An entropy bound for a polygonal well

(a) A particle in the plane has H = −∇² + N (ħ²/2m = 1), where N = max[3y − 2x, −2x, −2y, 3x − y]. Enclose its lowest energy E₀.
(b) As in (a), with N = max[3y − 2x, −2x, −2y, 4x − y].
(c) As in (a), with N = max[3y − 2x, −2x, −2y, 6x − y].

Bounds are rounded outwards (lower ones down, upper ones up). Percentage gaps come from the rounded numbers as printed.

(a) Cut the polygon N ≤ 1 into triangles from the origin. The polygon's sides are
  3y − 2x = 1 from (4/7, 5/7) to (−1/2, 0): area 5/28, |∇N|² = 13
  −2x = 1 from (−1/2, 0) to (−1/2, −1/2): area 1/8, |∇N|² = 4
  −2y = 1 from (−1/2, −1/2) to (1/6, −1/2): area 1/6, |∇N|² = 4
  3x − y = 1 from (1/6, −1/2) to (4/7, 5/7): area 17/84, |∇N|² = 10
So its area is A = 5/28 + 1/8 + 1/6 + 17/84 = 113/168, and |∇N|² has the mean μ = (65/28 + 1/2 + 2/3 + 85/42)/(113/168) = 926/113.

The logarithmic Sobolev inequality and Gibbs's principle give βE₀ ≥ 2 + ln(πβ/Z) for every β > 0, where Z = ∫exp(−βN) = 2A/β². The best β makes the right side 3. The logarithmic Sobolev bound is E₀ ≥ 3(π/(2eA))^(1/3) = 3(84π/(113e))^(1/3) > 2.85.

The state exp(−aN²/2) has the energy μa + √(π/(4a)). The best width of the trial state gives E₀ ≤ 3(πμ/16)^(1/3) = 3(463π/904)^(1/3) < 3.52.

So 2.85 ≤ E₀ ≤ 3.52, a gap of 19% of the upper bound. A grid gives about 3.04 (uncertified).

(b) The polygon's sides are
  3y − 2x = 1 from (2/5, 3/5) to (−1/2, 0): area 3/20, |∇N|² = 13
  −2x = 1 from (−1/2, 0) to (−1/2, −1/2): area 1/8, |∇N|² = 4
  −2y = 1 from (−1/2, −1/2) to (1/8, −1/2): area 5/32, |∇N|² = 4
  4x − y = 1 from (1/8, −1/2) to (2/5, 3/5): area 11/80, |∇N|² = 17
So its area is A = 3/20 + 1/8 + 5/32 + 11/80 = 91/160, and |∇N|² has the mean μ = (39/20 + 1/2 + 5/8 + 187/80)/(91/160) = 866/91.

The logarithmic Sobolev bound is E₀ ≥ 3(π/(2eA))^(1/3) = 3(80π/(91e))^(1/3) > 3.01.

The best width of the trial state gives E₀ ≤ 3(πμ/16)^(1/3) = 3(433π/728)^(1/3) < 3.70.

So 3.01 ≤ E₀ ≤ 3.70, a gap of 19% of the upper bound. A grid gives about 3.21 (uncertified).

(c) The polygon's sides are
  3y − 2x = 1 from (1/4, 1/2) to (−1/2, 0): area 1/8, |∇N|² = 13
  −2x = 1 from (−1/2, 0) to (−1/2, −1/2): area 1/8, |∇N|² = 4
  −2y = 1 from (−1/2, −1/2) to (1/12, −1/2): area 7/48, |∇N|² = 4
  6x − y = 1 from (1/12, −1/2) to (1/4, 1/2): area 1/12, |∇N|² = 37
So its area is A = 1/8 + 1/8 + 7/48 + 1/12 = 23/48, and |∇N|² has the mean μ = (13/8 + 1/2 + 7/12 + 37/12)/(23/48) = 278/23.

The logarithmic Sobolev bound is E₀ ≥ 3(π/(2eA))^(1/3) = 3(24π/(23e))^(1/3) > 3.19.

The best width of the trial state gives E₀ ≤ 3(πμ/16)^(1/3) = 3(139π/184)^(1/3) < 4.01.

So 3.19 ≤ E₀ ≤ 4.01, a gap of 20% of the upper bound. A grid gives about 3.41 (uncertified).